Quantum free energy of three quartic wells in a row at T = 1/2

With ħ and Boltzmann's constant 1, H = (p_x² + p_y² + p_z²)/2 + V on the whole of space, and V = −x² − (1/4)xy − y² − (1/4)yz − z² + x⁴ + y⁴ + z⁴. Bound F = −T ln Z, where Z = tr e^(−H/T).

Bounds are rounded outwards (lower ones down, upper ones up), and the gaps between them come from the printed numbers, unless stated otherwise.

Take a Gaussian state centred at 0 with covariances [9/25, 1/25, 0; 1/25, 9/25, 1/25; 0, 1/25, 9/25] in position and [11/13, −1/13, 0; −1/13, 11/13, −1/13; 0, −1/13, 11/13] in momentum. By Wick, ⟨x⁴⟩ = 243/625, ⟨y⁴⟩ = 243/625, ⟨z⁴⟩ = 243/625, ⟨x²⟩ = 9/25, ⟨xy⟩ = 1/25, ⟨y²⟩ = 9/25, ⟨yz⟩ = 1/25 and ⟨z²⟩ = 9/25, so ⟨H⟩ = 33/26 + 243/625 + 243/625 + 243/625 − 9/25 − 1/100 − 9/25 − 1/100 − 9/25 = 10852/8125. The covariances' product has eigenvalues (n + ½)² = (97 − 2√2)/325, 99/325, (97 + 2√2)/325, and those Bose occupations give the entropy S = Σ[(n + 1)ln(n + 1) − n ln n] ≈ 0.5845. Any state has ⟨H⟩ − TS ≥ F (Gibbs–Bogoliubov), so F ≤ 1.0434.

Oscillator states |n,m,l⟩ of frequencies 3/2, 3/2 and 3/2 have ⟨H⟩ = (2/3)n² + (2/3)m² + (2/3)l² + (3/4)n + (3/4)m + (3/4)l + 9/8, whose lowest values are 1.125, 2.542, 2.542, 2.542, 3.958, 3.958, 3.958. By Peierls's inequality their Boltzmann factors sum to at most Z, so all those with n, m, l ≤ 9 together give F ≤ 1.0390.

From below, V = (1/2)x² − (1/4)xy + (1/2)y² − (1/4)yz + (1/2)z² − 27/16 + P with P = (x² − 3/4)² + (y² − 3/4)² + (z² − 3/4)² ≥ 0. Dropping P lowers every level, and leaves a harmonic well with floor −27/16, Hessian [1, −1/4, 0; −1/4, 1, −1/4; 0, −1/4, 1] and ω² = (4 − √2)/4, 1, (4 + √2)/4. The floor plus Σ T ln(2 sinh(ω/2T)), about −1.68750 + 0.29026 + 0.42729 + 0.53036, gives F ≥ −0.4396.

Another split, picked for its gap in a larger basis, is V = 3x² − (1/4)xy + 3y² − (1/4)yz + 3z² − 12 + P with P = (x² − 2)² + (y² − 2)² + (z² − 2)². Now keep P, and let Π project on the harmonic well's states of few quanta. The levels of ΠHΠ bound F from above. Replacing P by the smaller PΠ(ΠPΠ)⁻¹ΠP (Bazley–Fox) bounds it from below, and changes only finitely many harmonic levels, so the rest sum exactly. Gaps are relative to the estimated mean energy above V's minimum, Δ ≈ 2.32.
quanta | states | F ≥ | F ≤ | gap/Δ | time
1 | 4 | −4.376 | 1.499 | 253% | <0.01 s
2 | 10 | −2.261 | 1.028 | 142% | 0.01 s
3 | 20 | −0.217 | 0.961 | 51% | 0.02 s
4 | 35 | 0.789 | 0.913 | 5.3% | 0.02 s
6 | 84 | 0.8858 | 0.8929 | 0.31% | 0.07 s
8 | 165 | 0.88905 | 0.88998 | 0.040% | 0.2 s
11 | 364 | 0.889430 | 0.889490 | 0.0026% | 1 s
14 | 680 | 0.8894524 | 0.8894556 | 0.00014% | 4 s
With 84 states the first levels lie in [1.005, 1.008], [2.13, 2.16], [2.27, 2.30], [2.40, 2.43], [3.39, 3.42], [3.53, 3.56], [3.65, 3.69]. With the first split, 84 states would leave an unrounded gap of 6.0% of Δ. That split's harmonic bound beats the first row's lower bound.

These are the bounds on F over a range of temperatures, with each simple method's parameters chosen anew.
T | harmonic: F ≥ | 680 states | Gaussian: F ≤ | Peierls: F ≤
1 | −1.524 | [0.171, 0.172] | 0.452 | 0.387
1/2 | −0.440 | [0.889, 0.890] | 1.044 | 1.039
1/4 | −0.178 | [1.001, 1.002] | 1.119 | 1.123
1/8 | −0.142 | [1.006, 1.007] | 1.119 | 1.124